Vibrational levels v = 0 to 6 of ¹¹⁵In¹⁶O

The ²Σ⁺ state of ¹¹⁵In¹⁶O, not rotating and with electron spin ignored, is modelled in cm⁻¹ on the whole line by

H = −3.47 d²/dx² + V, V = 26100y² − 2600y³ + 3300y⁴ − 500y⁵, y = 1 − e⁻ˣ < 1.

Here x = 1.7(r − 1.928) for a bond length r in Å, and the reduced mass 14.04 u gives the kinetic coefficient K = 3.47. V was fitted to CCSD(T)/def2-TZVPP energies from 1.72 to 2.34 Å (rms error 7 cm⁻¹ about its unrounded minimum) and made to keep a single well outside that range; the rounded numbers define H.

Enclose the eigenvalues E₀ < … < E₆. Could a single Morse curve have these 7 levels? All claims are about this model, not about experiment.

Bounds, including derived ones and any figure marked "at least", are rounded outwards (lower ones down, upper ones up). Unless stated otherwise, widths and differences come from the printed numbers.

A lower bound on E₆ from a trial function needs one on E₇ first. The Morse curve M = 25800(y − 0.002)² − 9 lies under V, since V − M ≈ 8.897 + 103.2y + 300y² − 2600y³ + 3300y⁴ − 500y⁵ is never negative for y ≤ 1 (Sturm's theorem). Its levels, 597.2211(v + ½) − 3.47(v + ½)² − 9, are lower bounds by the min–max principle: E₀ ≥ 288.7, E₁ ≥ 879.0, E₂ ≥ 1462.3, E₃ ≥ 2038.7, E₄ ≥ 2608.2, E₅ ≥ 3170.7, E₆ ≥ 3726.3 and E₇ ≥ 4274.9.

As trial functions take φ_v = exp(−(86.4 − v)x − 87.3e⁻ˣ) L_v^(172.8 − 2v)(174.6e⁻ˣ), with L a Laguerre polynomial. They are the eigenfunctions of a Morse curve close to 26446(y − 0.00458)², and their mean energies ε and variances σ² are rational. Kato's inequalities, ε − σ²/(β − ε) ≤ E_v ≤ ε + σ²/(ε − α) for E_(v−1) ≤ α < ε < β ≤ E_(v+1), pass each level's best bound so far to its neighbour. Going down, the first step is 3769.177 − 932.22/(4274.9 − 3769.177) for E₆. Going up from E₀ ≤ 300.66, the first step is 895.472 + 494.3/594.812 for E₁.

v | ε | σ² | lower | upper
0 | 300.656 | 226.1 | 300.27 | 300.66
1 | 895.472 | 494.3 | 894.63 | 896.31
2 | 1483.614 | 520.2 | 1482.71 | 1484.50
3 | 2065.069 | 449.0 | 2064.28 | 2065.85
4 | 2639.823 | 414.5 | 2639.09 | 2640.55
5 | 3207.863 | 538.6 | 3206.90 | 3208.82
6 | 3769.177 | 932.22 | 3767.33 | 3770.85

Lehmann's method uses all functions at once: if (H − λ)(H − 4274.9) is negative on a j-dimensional space, at least j levels lie between λ and 4274.9, and as at most 7 lie below that, E_(7−j) > λ. Take exp(−(80.4 + k)x − 87.3e⁻ˣ) for k = 0, …, N − 1, which span φ₀ to φ₆ at N = 7. With Ritz values from above, the widths for some of the levels, in parts per million of the fundamental (595.1 cm⁻¹), are as follows. The first row is the table above, and the others are taken before rounding. Only the first row's time includes optimizing the exponents.

functions | E₀ | E₁ | E₃ | E₄ | E₅ | E₆ | time
one each | 660 | 2800 | 2600 | 2500 | 3200 | 5900 | 600 ms
N = 7 | 0.0056 | 0.33 | 62 | 250 | 670 | 2700 | 8 ms
N = 11 | <0.001 | <0.001 | 0.0022 | 0.036 | 0.38 | 2.0 | 10 ms
N = 15 | <0.001 | <0.001 | <0.001 | <0.001 | <0.001 | <0.001 | 20 ms

Combining the same 7 functions divides the width by 120000 for E₀, and by 2.2 for E₆. For v = 2, 3 and 4, ε is provably below E_v (by up to 0.090), so the mean alone would have been a false upper bound. The best of these enclosures for ¹¹⁵In¹⁶O, rounded outwards, are:

v | E_v | E_v − 2E_(v−1) + E_(v−2)
0 | [300.29272, 300.29273] | –
1 | [895.38234, 895.38235] | –
2 | [1483.67295, 1483.67296] | [−6.79903, −6.79899]
3 | [2065.15865, 2065.15866] | [−6.80493, −6.80489]
4 | [2639.83373, 2639.83374] | [−6.81064, −6.81060]
5 | [3207.69266, 3207.69267] | [−6.81617, −6.81613]
6 | [3768.73008, 3768.73009] | [−6.82153, −6.82149]

A Morse spectrum has equal second differences, so these levels are not one. Extrapolating it from the lowest three gives 15E₂ − 24E₁ + 10E₀ for v = 6. That lies in [3768.84505, 3768.84554], and is too high by at least 0.11 cm⁻¹.

Gaps and ratios use the printed bounds unless stated. Intermediate decimals and uncertified values are each rounded from full precision.